BeB⁸⁺ at a bond length of 1, lowest δ state: a short moment bootstrap, with its complete proof

An electron moves around two fixed nuclei on the z axis: A, of charge 5, at z = −0.5, and B, of charge 4, at z = 0.5. The boron nucleus is A, not B. The electron's distances are a from A and b from B. E is the lowest level with angular momentum 2 about the z axis. In atomic units, without the constant Coulomb energy between A and B,
  H = −∇²/2 + V, with V = −5/a − 4/b.
A large variational calculation gives a computed E, which guides the searches but is not used in the proofs. The task is to bound E from both sides without a basis set, by a proof that can be checked by hand.

Use the prolate spheroidal coordinates λ = a + b and μ = a − b, and let p = λ² − μ², so that λ ≥ 1, −1 ≤ μ ≤ 1 and V = 2μ/p − 18λ/p. The lowest state is unique and has no nodes beyond those that its symmetry forces, so it is χ times a function of λ and μ, where χ = (x + iy)². As ∇²χ = 0, ∇²(χf) = χΔf, where Δf = ∇²f + 2∇χ·∇f/χ. Then
  |∇λ|² = 4(λ² − 1)/p, |∇μ|² = 4(1 − μ²)/p, ∇λ·∇μ = 0, Δλ = 24λ/p, Δμ = −24μ/p.

Let ψ be the lowest state, ⟨X⟩ the mean of X with weight |ψ|², and g = ∇ ln(ψ/χ). For any function f, ⟨f(H − E)⟩ = 0, which after integrating by parts reads
  ⟨f|g|²/2 + f(V − E) − Δf/4⟩ = 0.
For any vector field Y, integrating by parts gives
  ⟨Y·g + div Y/2⟩ = 0,
where div includes the weight |χ|², so that div(h∇v) = ∇h·∇v + hΔv. Here Y and ∇f must stay bounded near the charges, have no jumps, and grow at most like a power, so that no boundary term is left. The bootstrap keeps a few of these identities, forgets that they come from a wave function, and allows any probability distribution of the configuration and of g that satisfies them. The bound is the lowest energy of any allowed distribution. An identity that this distribution already satisfies can't improve it alone. One that it violates may not either, if other distributions tie with it. To prove a bound, add the identities with multipliers, so that f and Y become sums. Completing the square in g gives
  ⟨f(V − E) − Δf/4 + div Y/2 − |Y|²/(2f)⟩ ≤ 0, provided that f ≥ 0.
So if the function in these brackets is nowhere negative with E₀ in place of E, then (E − E₀)⟨f⟩ ≥ 0, and E ≥ E₀. “Proved” means that this was verified rigorously for all configurations by Bernstein subdivision. Proved bounds are rounded outwards, the window comes from the printed bounds, and its percentage is rounded up. Limits are for ε → 0⁺, and a vanishing probability can still add to a mean that is large there. The distributions are rounded, so they meet even the kept identities only to within about 3% of their terms.

Each round scans a list of 8 simple identities for single additions, taking each f with its matching Y. It also looks for groups, by adding all the identities up to some degree and, if they gain, dropping the least useful in turn. It sets aside additions that gain too little, are numerically doubtful, or would bring more than 6 new identities or 12 in all. Of the rest it keeps the one with the largest estimate of ln(old gap/new gap)/(n + 1), even if another has a better bound. Here n is the number of identities added, and the gap is to the computed E. Any other additions shown are picked afterwards, and only if their bounds are worse and don't nearly tie. The tests on the distributions also come afterwards, and play no part in the choice.

Start with (1) and (2):
  (1) f = 1: ⟨|g|²⟩/2 + 2⟨μ/p⟩ − 18⟨λ/p⟩ − E = 0.
  (2) Y = ∇λ: ⟨∇λ·g⟩ + 12⟨λ/p⟩ = 0.
With f = 1 and Y = 1.67∇λ, E ≥ −5.58 is proved.
The allowed distribution with the lowest energy is about this one (computed), which no wave function has:
  probability 1 at λ = 1/ε + 1, μ = 0 (far away, in the midplane), with g = −1.67∇λ
  probability 1.1ε at λ = 1, μ = ε − 1 (at A), with g = −1.67∇λ

Round 1. Some of the candidate identities, tested on this distribution with E = −5.58:
  (3) Y = ∇μ: ⟨∇μ·g⟩ − 12⟨μ/p⟩ = 0.
    Here the left side is 0 + 6.60 ≈ 6.60.
  (4) f = λ: ⟨λ|g|²⟩/2 − 6⟨λ/p⟩ − 18⟨λ²/p⟩ + 2⟨λμ/p⟩ − E⟨λ⟩ = 0.
    Here the left side tends to +∞.
  (5) Y = λ∇λ: ⟨λ∇λ·g⟩ + 14⟨λ²/p⟩ − 2⟨1/p⟩ = 0.
    Here the left side tends to −∞.
  (6) Y = λ∇μ: ⟨λ∇μ·g⟩ − 12⟨λμ/p⟩ = 0.
    Here the left side is 0 + 6.60 ≈ 6.60.
Adding identities to those kept so far would give (computed):
  (3): E ≥ −4.50
  (4) and (5): E ≥ −5.00
  (6): E ≥ −4.89
Keep (3). The optimum is near f = 1 and Y = 1.5∇λ + 0.167∇μ.
The search goes on, and adds identities in one more round. A short proof is then sought for each round in turn, from the last back, and this is the latest round that gives one. The best bound proved along the way, by Bernstein subdivision, is E ≥ −4.25, with f = 1 + 0.7μ and Y = (1.43 + μ)∇λ + 0.45∇μ.

For a short proof, settle for E₀ = −4.6. Try larger and larger scales for the multipliers, rounding them to whole numbers one at a time and optimizing the rest again. The shortest proof found has f = 6 and Y = 9∇λ + ∇μ. Then
  Δf = 0
  div Y = 24(9λ − μ)/p
  |Y|² = 324(λ² − 1)/p + 4(1 − μ²)/p
  U = f(V − E₀) − Δf/4 + div Y/2 = 27.6
No term of f is negative, so it remains to show that 2fU ≥ |Y|². Multiply by D = 5(λ² − μ²), which is positive:
  2DU = 276λ² − 276μ²
  D|Y|² = −1600 + 1620λ² − 20μ²
  N = D(2fU − |Y|²) = 1600 + 36λ² − 1636μ²
Take out factors that can't be negative in any configuration:
  N = 36(λ² − 1) + 1636(1 − μ²)
In the final forms, every term is a product of squares and of factors that are nonnegative in the allowed ranges, so N ≥ 0 everywhere, and E ≥ −4.6.

For an upper bound, try ψ = χP exp(−S), with S = αλ and P a polynomial. With the parameters optimized (computed), a constant polynomial gives −3.840.
For one more term in it, 10 candidates are tried. The best, and a few of those that do clearly worse, would give:
  λ³: −3.840
  μ²: −3.842
  μ: −3.848
  μ³: −3.843
Keep μ.

Take S = 4λ/3 and P = 4 − μ. By the variational principle E ≤ ⟨WP² + |∇P|²/2⟩/⟨P²⟩, where ⟨X⟩ is now the mean of X with weight |χ|² exp(−2S). Here
  W = V + ΔS/2 − |∇S|²/2 = 2(16 − 9λ + 9μ − 16λ²)/(9p)
  P² = 16 − 8μ + μ²
  |∇P|²/2 = 2(1 − μ²)/p
The volume element times |χ|² is proportional to (1 − μ²)²(λ² − 1)²(λ² − μ²), with μ from −1 to 1 and λ from 1 to ∞. Every integrand is then a polynomial times exp(−kλ), and the integrals Aₙ of λⁿ exp(−kλ) obey Aₙ = A₀ + nAₙ₋₁/k. This gives ⟨1/p⟩ ≈ 0.1590, ⟨λ/p⟩ ≈ 0.3839, ⟨μ/p⟩ = 0, ⟨λ²/p⟩ ≈ 1.023, ⟨λμ/p⟩ = 0, ⟨μ²/p⟩ ≈ 0.02271, ⟨μ⟩ = 0, ⟨λ²μ/p⟩ = 0, ⟨λμ²/p⟩ ≈ 0.05484, ⟨μ³/p⟩ = 0, ⟨μ²⟩ ≈ 0.1385 and ⟨λ²μ²/p⟩ ≈ 0.1461.
With the exact means, ⟨P²⟩ ≈ 16.139 and ⟨WP² + |∇P|²/2⟩ ≈ −62.061, which proves E ≤ −3.845.

Together, −4.6 ≤ E ≤ −3.845, a window of 0.755. The continuum for this symmetry starts at 0, so the state is bound, and the window is at most 20% of its binding energy.